Smearing bounds for a quantum plasma of four species

Point charges Z fill space on a rigid background of charge density −3/(4πr_s³), with Coulomb forces, in Hartree units. We bound the ground-state energy per particle, ε, at r_s = 0.03, 0.15, 2 and 5.

Species | Fixed share | Z | Mass | Statistics
A | 0.3 | 2 | 1 | Fermi, one flavour
B | 0.1 | 3 | 2 | Fermi, four flavours
C | 0.5 | 4 | 3 | Bose
D | 0.1 | 5 | 5 | Fermi, four flavours

Bounds are rounded outwards (lower ones down, upper ones up) unless marked "about", and each species' trial energy is rounded up. Gaps come from the printed numbers.

Following Lieb and Narnhofer, smear each charge over a radius R, with a share Q(y) of it within yR. By Newton's theorem that lowers the repulsion, and with the self-energies Z²α/R added the electrostatic energy is positive. Here α = (1 + ∫₀¹Q²/y² dy)/2. The background costs ZβR²/(2r_s³) more, with β = ∫₀¹y² dQ. The best R = r_s∛(Zα/β) bounds the potential energy by −cZ^(5/3)/r_s, where c = (3/2)∛(α²β).

(a) The density ∝ y(1 + 4y³) has Q = (7/23)y⁴ + (16/23)y⁷, so Q²/y² = (49/529)y⁶ + (224/529)y⁹ + (256/529)y¹². Then 2α = 1 + 7/529 + 112/2645 + 256/6877 = 37576/34385, and β = 14/69 + 112/207 = 154/207. So ∛(α/β) = 0.9022 and c ≤ 0.9085.

(b) The density ∝ y(1 + 3y)(1 − y⁵) has Q = (45/79)y⁴ + (108/79)y⁵ − (20/79)y⁹ − (54/79)y¹⁰, so Q²/y² = (2025/6241)y⁶ + (9720/6241)y⁷ + (11664/6241)y⁸ − (1800/6241)y¹¹ − (9180/6241)y¹² − (11664/6241)y¹³ + (400/6241)y¹⁶ + (2160/6241)y¹⁷ + (2916/6241)y¹⁸. Then 2α = 1 + 2025/43687 + 1215/6241 + 1296/6241 − 150/6241 − 9180/81133 − 5832/43687 + 400/106097 + 120/6241 + 2916/118579 = 224826825/183441713, and β = 30/79 + 540/553 − 180/869 − 45/79 = 3525/6083. So ∛(α/β) = 1.019 and c ≤ 0.9023.

(c) The density ∝ (1 + 2y)(1 − y²)/y has Q = (30/31)y² + (40/31)y³ − (15/31)y⁴ − (24/31)y⁵, so Q²/y² = (900/961)y² + (2400/961)y³ + (700/961)y⁴ − (2640/961)y⁵ − (1695/961)y⁶ + (720/961)y⁷ + (576/961)y⁸. Then 2α = 1 + 300/961 + 600/961 + 140/961 − 440/961 − 1695/6727 + 90/961 + 64/961 = 10310/6727, and β = 15/31 + 24/31 − 10/31 − 120/217 = 83/217. So ∛(α/β) = 1.261 and c ≤ 0.9119.

The uniform ball has α = β = 3/5 and c = 9/10, the best of these. Here ⟨Z^(5/3)⟩ = 0.3 × 3.1748 + 0.1 × 6.2403 + 0.5 × 10.079 + 0.1 × 14.620 = 8.0780, which one radius for all would raise to ∛(⟨Z²⟩²⟨Z⟩) = ∛(12.6² × 3.4) = 8.1422. Ideal Fermi seas bound the kinetic energy by (0.3 × 0.34764 + 0.1 × 0.033162 + 0.1 × 0.013265)/r_s² = 0.10893/r_s². From above, fermions take the best of a Fermi sea, a polarized one and a polarized determinant of Gaussians on a bcc lattice while bosons take a Bogoliubov state or a bcc crystal of Gaussians. The species are either mixed but independent, or apart in neutral domains, and the table has each one's energy per particle.

r_s | 0.03 | 0.15 | 2 | 5
ε ≥, uniform balls of one radius | −123.3 | −44.02 | −3.637 | −1.462
ε ≥, (a) | −123.6 | −44.09 | −3.643 | −1.464
ε ≥, (b) | −122.0 | −43.76 | −3.618 | −1.454
ε ≥, (c) | −124.6 | −44.27 | −3.656 | −1.469
ε ≥, uniform balls with R ∝ ∛Z | −121.4 | −43.63 | −3.608 | −1.450
A mixed | 352.0 (sea) | 8.60 (sea) | −0.483 (crystal) | −0.239 (crystal)
B mixed | 3.2 (sea) | −7.25 (crystal) | −1.051 (crystal) | −0.448 (crystal)
C mixed | −90.7 (Bogoliubov) | −27.59 (crystal) | −3.313 (crystal) | −1.394 (crystal)
D mixed | −120.4 (crystal) | −36.18 (crystal) | −3.253 (crystal) | −1.331 (crystal)
ε ≤, mixed | 48.6 | −15.55 | −2.231 | −0.946
A apart | 1166.7 (sea) | 36.90 (sea) | −0.678 (crystal) | −0.379 (crystal)
B apart | 110.3 (sea) | −7.69 (sea) | −2.143 (crystal) | −0.953 (crystal)
C apart | −106.8 (Bogoliubov) | −30.60 (crystal) | −3.901 (crystal) | −1.651 (crystal)
D apart | −148.0 (polarized) | −61.53 (crystal) | −6.017 (crystal) | −2.485 (crystal)
ε ≤, apart | 292.9 | −11.15 | −2.969 | −1.283
best gap/(0.9⟨Z^(5/3)⟩/r_s) | 70% | 58% | 18% | 11%

With each species in its own neutral domain, the kinetic bound becomes about 0.35298/r_s², so ε ≥ 149.8 at r_s = 0.03. That exceeds the upper bound, so there they don't separate in that way.